14 to 79 fermions held together by a power-law potential

N identical fermions move in the three-dimensional continuum at zero total momentum, with H = Σpᵢ²/2m + Σv(rᵢⱼ) over all pairs and v(r) = r^(3/2). Units are ħ = m = 1. They have four spin states. Bound the bottom E of the spectrum when these hold 4 + 4 + 3 + 3, 7 + 7 + 7 + 7 or 20 + 20 + 20 + 19 particles.

Bounds are rounded outwards (lower ones down, upper ones up), with each boson energy in the summary rounded up. Gaps come from the printed numbers.

Pairs. At zero total momentum H is the sum over pairs of ap² + v with a = 2/N (Hall–Post), so an even pair is above that operator's lowest even level, and an odd pair above its lowest odd one. Even pairs outnumber odd ones by at most Σ(column − row) over the Young diagram whose columns are the spin populations.
Stars. H is also half the sum, over each choice of a central particle, of the others moving independently around it in ap² + v with a = 1/(N − 1) (Lévy-Leblond). They must fill its levels by Pauli's rule. Let Fₙ be the sum of the lowest n states; labels such as 1p count the levels within a partial wave. A spin state with n particles then contributes [(N − n)Fₙ + nFₙ₋₁]/2.
Upper bounds come from determinants of oscillator orbitals, the lowest being exp(−r²/2s), filled in the order x, y, z, xx, xy, xz, yy, …. With Q quanta, their internal kinetic energy is (Q + (3/2)(N − 1))/2s, and their potential energy is a sum of Talmi integrals Iₖ, the means of v in the densities r²ᵏ exp(−r²/2s). As v is concave in r², any tangent α + λr² lies above it, and that solvable problem bounds E from the same side (envelope theory).

N = 4 + 4 + 3 + 3. At a = 1/7 the even and odd levels are at least 1.176 and 1.846. The diagram gives 1, so at least 45 of the 91 pairs are odd, and E ≥ 46 × 1.176 + 45 × 1.846 ≥ 137.1. At a = 1/13 the lowest states are at or above 0.902 (1s) and 1.416 (1p ×3), so E ≥ 10 F₄ + 15 F₃ + 3 F₂ = 10 × 5.150 + 15 × 3.734 + 3 × 2.318 ≥ 114.4. The determinant has Q = 10 and ⟨H⟩ = 14.75/s + (147/4)I₀ + (77/2)I₁ + (63/4)I₂. At s = 0.224, I₀, I₁, … ≈ 0.70008, 1.0501, 1.3651, so ⟨H⟩ ≈ 65.85 + 87.66 and E ≤ 153.6. The tangent at r = 0.995 has α ≈ 0.2481 and λ ≈ 0.7519, so E ≤ 91α + 29.5√(28λ) ≤ 158.0.

N = 7 + 7 + 7 + 7. At a = 1/14 the even and odd levels are at least 0.873 and 1.371. The diagram gives −42, so at least 210 of the 378 pairs are odd, and E ≥ 168 × 0.873 + 210 × 1.371 ≥ 434.5. At a = 1/27 the lowest states are at or above 0.659 (1s), 1.035 (1p ×3), 1.360 (2s) and 1.389 (1d ×5), so E ≥ 42 F₇ + 14 F₆ = 42 × 7.902 + 14 × 6.513 ≥ 423.0. The determinant has Q = 36 and ⟨H⟩ = 38.25/s + (3387/32)I₀ + (1207/8)I₁ + (653/16)I₂ + (403/8)I₃ + (963/32)I₄. At s = 0.156, I₀, I₁, … ≈ 0.5337, 0.8006, 1.041, 1.264, 1.474, so ⟨H⟩ ≈ 245.2 + 327.8 and E ≤ 573.0. The tangent at r = 0.925 has α ≈ 0.22241 and λ ≈ 0.77981, so E ≤ 378α + 76.5√(56λ) ≤ 589.7.

N = 20 + 20 + 20 + 19. At a = 2/79 the even and odd levels are at least 0.5602 and 0.8794. The diagram gives −624, so on average at least 1852.5 of the 3081 pairs are odd, and E ≥ 1228.5 × 0.5602 + 1852.5 × 0.8794 ≥ 2317. At a = 1/78 the lowest states are at or above 0.4185 (1s), 0.6570 (1p ×3), 0.8633 (2s), 0.8817 (1d ×5), 1.0766 (2p ×3) and 1.0974 (1f ×7), so E ≥ 88.5 F₂₀ + 60 F₁₉ + 9.5 F₁₈ = 88.5 × 18.5729 + 60 × 17.4755 + 9.5 × 16.3781 ≥ 2847. The determinant has Q = 177 and ⟨H⟩ ≈ 147/s + 13353 s^(3/4). At s = 0.0896, ⟨H⟩ ≈ 1641 + 2187 and E ≤ 3828. The tangent at r = 0.811 has α ≈ 0.1826 and λ ≈ 0.8328, so E ≤ 3081α + 294√(158λ) ≤ 3936.

Summary. The first bound puts every pair in the even level. The gap is between the best lower bound and the upper one, relative to the trial state's kinetic energy.
N | no Pauli rule | parity | stars | upper bound | gap
4 + 4 + 3 + 3 | 107.0 | 137.1 | 114.4 | 153.6 | 25% (parity)
7 + 7 + 7 + 7 | 329.9 | 434.5 | 423.0 | 573.0 | 56% (parity)
20 + 20 + 20 + 19 | 1725 | 2317 | 2847 | 3828 | 60% (stars)
Subtracting the energy of a Gaussian state of as many bosons proves that antisymmetry costs at least 137.1 − 107.2 = 29.9 for N = 14, 434.5 − 330.7 = 103.8 for N = 28 and 2847 − 1728 = 1119 for N = 79.